Lowest energy at 2 flux quanta per cell in a hexagonal lattice with plane group p3m1

A spinless charge in the infinite plane has H = (−i∇ − A)² + V, with

V = −0.1 C₁ − 0.1 C₂ − 0.05 C₃
C₁ = sin x − sin y − sin(x − y)
C₂ = cos 2x + cos 2y + cos(2x − 2y)
C₃ = sin 2x − sin 2y − sin(2x − 2y)

The coordinates are the phases bᵢ·r of the cell's reciprocal basis, so ∇² = ∂x² + ∂x∂y + ∂y², with energies in units of ħ²b₁²/2m. Reciprocal vectors G = (h, j) have integer entries, and |G|² = h² + hj + j². Lengths are in units of 1/b₁. The field B = curl A is uniform, and B times the cell's area is 2π × 2. Bound the bottom E₀ of the spectrum.

Bounds are rounded outwards (lower ones down, upper ones up) unless marked ≈, and the factors exp(−X/2) and √(1 − exp(−X)) below are rounded up. Percentages come from the printed numbers.

The cell's area is 4π²/√0.75, so B ≈ 0.2756644, and without V the Landau levels are (2n + 1)B. Term by term V ≥ −(0.1×3 + 0.1×3 + 0.05×3) = −0.75, and subdividing the cell proves V ≥ v = −0.332. Hence E₀ ≥ B + v ≥ −0.0564. By the diamagnetic inequality, E₀ is also at least its value with no field, which plane waves put above −0.0185. To mix the two, let K = (−i∇ − A)² ≥ B and write H = 0.8K + (0.2K + V). The bracket is at least the bottom of −0.2∇² + V, which plane waves put above −0.0691. So E₀ ≥ 0.8B − 0.0691 ≥ 0.1514, better than either.

Let P project on the lowest Landau level. It turns a wave exp(iG·r) into exp(−X/2) times a unitary, with X = |G|²/2B. These are the waves of V and V²:

wave | G² | sum of coefficients' sizes ≤ | X | exp(−X/2) ≤
C₁ | 1 | 3 | 1.814 | 0.404
C₂ | 4 | 3 | 7.255 | 0.027
C₃ | 4 | 3 | 7.255 | 0.027
C₄ = cos x + cos y + cos(x − y) | 1 | 3 | 1.814 | 0.404
C₆ = cos(3x − 2y) + cos(3x − y) + cos(2x − 3y) + cos(2x + y) + cos(x − 3y) + cos(x + 2y) | 7 | 6 | 12.7 | 0.002
C₇ = sin(3x − 2y) − sin(3x − y) + sin(2x − 3y) − sin(2x + y) − sin(x − 3y) + sin(x + 2y) | 7 | 6 | 12.7 | 0.002
C₈ = cos 3x + cos 3y + cos(3x − 3y) | 9 | 3 | 16.3 | 0.001
C₉ = sin 3x − sin 3y − sin(3x − 3y) | 9 | 3 | 16.3 | 0.001
C₁₀ = cos(4x − 2y) + cos(2x − 4y) + cos(2x + 2y) | 12 | 3 | 21.8 | 0.001
C₁₁ = cos 4x + cos 4y + cos(4x − 4y) | 16 | 3 | 29.0 | 0.001
C₁₂ = sin 4x − sin 4y − sin(4x − 4y) | 16 | 3 | 29.0 | 0.001

So ‖PVP‖ ≤ 0.3×0.404 + 0.3×0.027 + 0.15×0.027 = 0.13335. Each wave leaks out of the level with amplitude √(1 − exp(−X)), so the squared coupling to higher levels is at most (0.3×0.915 + 0.3×1 + 0.15×1)² ≤ 0.5250. It's also at most ‖PV²P‖, and
V² = 0.03375 − 0.01 C₁ + 0.0025 C₂ − 0.01 C₃ − 0.005 C₄ + 0.005 C₆ + 0.01 C₇ − 0.005 C₈ + 0.01 C₉ + 0.0125 C₁₀ + 0.00375 C₁₁ + 0.005 C₁₂
makes that at most 0.03375 + 0.03×0.404 + 0.0075×0.027 + 0.03×0.027 + 0.015×0.404 + 0.03×0.002 + 0.06×0.002 + 0.015×0.001 + 0.03×0.001 + 0.0375×0.001 + 0.01125×0.001 + 0.015×0.001 ≤ 0.0533. The two blocks of H are at least B − 0.13335 ≥ 0.14231 and 3B + v ≥ 0.49499. The 2×2 matrix with that diagonal and squared coupling 0.0533 gives E₀ ≥ 0.0281, which is no improvement. From above, the level's Gaussian state damps each wave by exp(−X). Centred at (2/3, 4/3)π, where C₁ ≈ 2.598, C₂ ≈ −1.500 and C₃ ≈ −2.598, it gives E₀ ≤ 0.2336.

The unitaries for (1, 0) and (0, 1) commute up to exp(±2πi × 1/2), so they reduce to 2×2 clock and shift matrices, times phases exp(iθ₁) and exp(iθ₂). Now let P keep N levels. At each θ, Ritz's method gives an upper bound. Any E < (2N + 1)B + v is a lower one if no eigenvalue falls below it on subtracting [PV²P − (PVP)²]/[(2N + 1)B + v − E] (Schur). The best state's energy is stationary in θ, so a grid of half-spacing δ misses it by at most ½Σ|V(G)|(|h| + |j|)²δ² ≈ 1.64δ², an allowance that the lower bounds include.

N | (2N + 1)B + v | E₀ ≥ | E₀ ≤ | width/(B − E₀) | allowance for θ | time
1 | 0.49 | 0.1432 | 0.2157 | 101% | 0.0014 | 2.3 s
2 | 1.05 | 0.1884 | 0.2079 | 27% | 0.0014 | 2.0 s
4 | 2.15 | 0.1996 | 0.2074 | 11% | 0.00015 | 3.2 s
8 | 4.35 | 0.2034 | 0.2064 | 4.2% | 1.7×10⁻⁵ | 4.6 s
32 | 17.59 | 0.203970 | 0.203988 | 0.025% | 1.7×10⁻⁵ | 20 s

So 0.203970 ≤ E₀ ≤ 0.203988, and the lattice lowers the energy by between 0.071676 and 0.071695. The lowest level's upper bound alone finds 84% of the proved 0.071676. At other fields:

flux quanta | B | E₀ | B − E₀
0 | 0 | [−0.0185, −0.0184] | [0.0184, 0.0185]
1 | 0.13783 | [0.0836, 0.0838] | [0.0540, 0.0543]
2 | 0.2756644 | [0.203970, 0.203988] | [0.071676, 0.071695]
4 | 0.55133 | [0.4409, 0.4413] | [0.1100, 0.1105]